Positive kernels for the spin-½ chain with XX couplings 1/r³ and short-range Ising bonds

Each site n ∈ ℤ has a spin Sₙ of length ½ (ħ = 1), and

H = Σₙ Σᵣ J(r) (SˣₙSˣₙ₊ᵣ + SʸₙSʸₙ₊ᵣ) + Σₙ [0.5 SᶻₙSᶻₙ₊₁],

with J(r) = 1/r³ for every r ≥ 1. Bound the ground-state energy per site, e, with no cut-off on the range.

Bounds are rounded outwards (lower ones down, upper ones up), and each term of a lower bound, such as the self-energy, is rounded down. Gaps and percentages come from the printed numbers.

For a block of ℓ adjacent spins with total spin T, let Q(ℓ) = (Tˣ)² + (Tʸ)² ≥ 0. Summed over positions, it holds each pair at distance r < ℓ with weight 2(ℓ − r), and each [(Sˣₙ)² + (Sʸₙ)²] with weight ℓ. Since J = 1, 1/8, 1/27, 1/64, 1/125, 1/216, … is convex, the numbers a(ℓ) = [J(ℓ − 1) − 2J(ℓ) + J(ℓ + 1)]/2 are positive: a(4) ≈ 0.00689, a(5) ≈ 0.00213, a(6) ≈ 0.000828, a(7) ≈ 0.000376, …. Per site, the sum of a(ℓ)Q(ℓ) over ℓ ≥ 4 is ½G(0) [(Sˣₙ)² + (Sʸₙ)²] + Σᵣ G(r) [SˣₙSˣₙ₊ᵣ + SʸₙSʸₙ₊ᵣ], where G equals J for r ≥ 3 and continues inwards along a straight line, G(2) = 101/1728, G(1) = 23/288 and G(0) = 175/1728. G is called a positive kernel because this operator is nonnegative. Odd blocks have half-integer spin and Q ≥ 1/2, so it is even at least (1/2)[a(5) + a(7) + …] ≥ 0.0013.

Taking that operator out of H leaves J − G = 265/288 at r = 1 and 115/1728 at r = 2, the short-range terms, and the self-energy −(175/3456) [(Sˣₙ)² + (Sʸₙ)²] = −175/6912. Apart from that constant, this is the sum of the translates of

K = (265/576) (Sˣ₁Sˣ₂ + Sʸ₁Sʸ₂ + Sˣ₂Sˣ₃ + Sʸ₂Sʸ₃) + (115/1728) (Sˣ₁Sˣ₃ + Sʸ₁Sʸ₃) + (1/4) (Sᶻ₁Sᶻ₂ + Sᶻ₂Sᶻ₃),

and so at least K's lowest level per site. The sectors of K begin at −0.3807 for total Sᶻ = ±½ (3 states) and 0.125 for ±3/2 (1). So e ≥ −0.3807 − 0.0254 + 0.0013 = −0.4048.

A matrix-product state of bond dimension 24, with blocks of over 49 spins bounded piecewise by Cauchy–Schwarz, gives e ≤ −0.359. It has ⟨Q(4)⟩ = 0.49, ⟨Q(5)⟩ = 0.60, ⟨Q(6)⟩ = 0.56, ⟨Q(7)⟩ = 0.64 and ⟨Q(12)⟩ = 0.69. Its Σ a(ℓ)[⟨Q(ℓ)⟩ − min Q(ℓ)] over 4 ≤ ℓ ≤ 49 is 0.0043, which is 9% of the gap from −0.359 down to −0.4048.

Using only blocks with ℓ ≥ 6 gives G(0), …, G(4) ≈ 0.0249, 0.0215, 0.0181, 0.0147, 0.01137, so J − G ≈ 0.9785, 0.1069, 0.0223, 0.0043. Sharing each remaining term unevenly among its copies on five spins gives

K = 0.15 (Sˣ₁Sˣ₂ + Sʸ₁Sʸ₂) + 0.33925 (Sˣ₂Sˣ₃ + Sʸ₂Sʸ₃) + 0.33925 (Sˣ₃Sˣ₄ + Sʸ₃Sʸ₄) + 0.15 (Sˣ₄Sˣ₅ + Sʸ₄Sʸ₅) + 0.1069 (Sˣ₂Sˣ₄ + Sʸ₂Sʸ₄) + 0.01115 (Sˣ₁Sˣ₄ + Sʸ₁Sʸ₄) + 0.01115 (Sˣ₂Sˣ₅ + Sʸ₂Sʸ₅) + 0.0043 (Sˣ₁Sˣ₅ + Sʸ₁Sʸ₅) + 0.1 Sᶻ₁Sᶻ₂ + 0.15 Sᶻ₂Sᶻ₃ + 0.15 Sᶻ₃Sᶻ₄ + 0.1 Sᶻ₄Sᶻ₅.

The sectors of K begin at −0.3731 for total Sᶻ = ±½, −0.238 for ±3/2 and 0.125 for ±5/2. So e ≥ −0.3731 − 0.0063 (self-energy) + 0.0002 (odd blocks) − 0.0001 (rounding of the couplings) = −0.3793.

Below, couplings that fit in a cluster are bounded by minimizing over density matrices with equal left and right marginals. The longer ones are each set to their least value, −0.5 J(r), or absorbed in a kernel that equals J at those distances. It is the straight line, or an optimized one that may hold any squares of weighted sums of 25 adjacent spins and reweight the odd blocks. A gap is the distance to −0.359 as a fraction of |e| ≈ 0.359.

spins | ΣJ beyond the cluster | bond by bond | gap | straight line | gap | optimized | gap | its time
3 | 0.077 | −0.436 | 21% | −0.4047 | 13% | −0.4044 | 13% | 0.1 s
4 | 0.040 | −0.430 | 20% | −0.4046 | 13% | −0.4043 | 13% | 0.2 s
5 | 0.024 | −0.390 | 8.6% | −0.379 | 5.6% | −0.379 | 5.6% | 0.2 s
6 | 0.016 | −0.389 | 8.4% | −0.379 | 5.6% | −0.379 | 5.6% | 0.2 s
7 | 0.012 | −0.376 | 4.7% | −0.371 | 3.3% | −0.371 | 3.3% | 0.4 s
8 | 0.0088 | −0.376 | 4.7% | −0.371 | 3.3% | −0.371 | 3.3% | 3 s

Altogether −0.371 ≤ e ≤ −0.359. The lower bound comes from the table's optimized entry for eight spins, by a separate certificate that is not printed. On eight spins the optimized kernel leaves a gap of 0.012, 1.4 times smaller than the 0.017 from bounding far bonds one by one. The kernels there, and the uncertified means of SˣₙSˣₙ₊ᵣ + SʸₙSʸₙ₊ᵣ, are:

r | J | straight-line G | optimized G | mean with the optimized G | in the trial state
0 | – | 0.0066 | 0.0070 | – | –
1 | 1.0 | 0.0060 | 0.0064 | −0.316 | −0.308
2 | 0.13 | 0.0054 | 0.0060 | 0.152 | 0.143
3 | 0.037 | 0.0049 | 0.0054 | −0.143 | −0.118
4 | 0.016 | 0.0043 | 0.0047 | 0.120 | 0.088
5 | 0.0080 | 0.0037 | 0.0041 | −0.143 | −0.078
6 | 0.0046 | 0.0031 | 0.0033 | 0.152 | 0.066
7 | 0.0029 | 0.0025 | 0.0027 | −0.316 | −0.061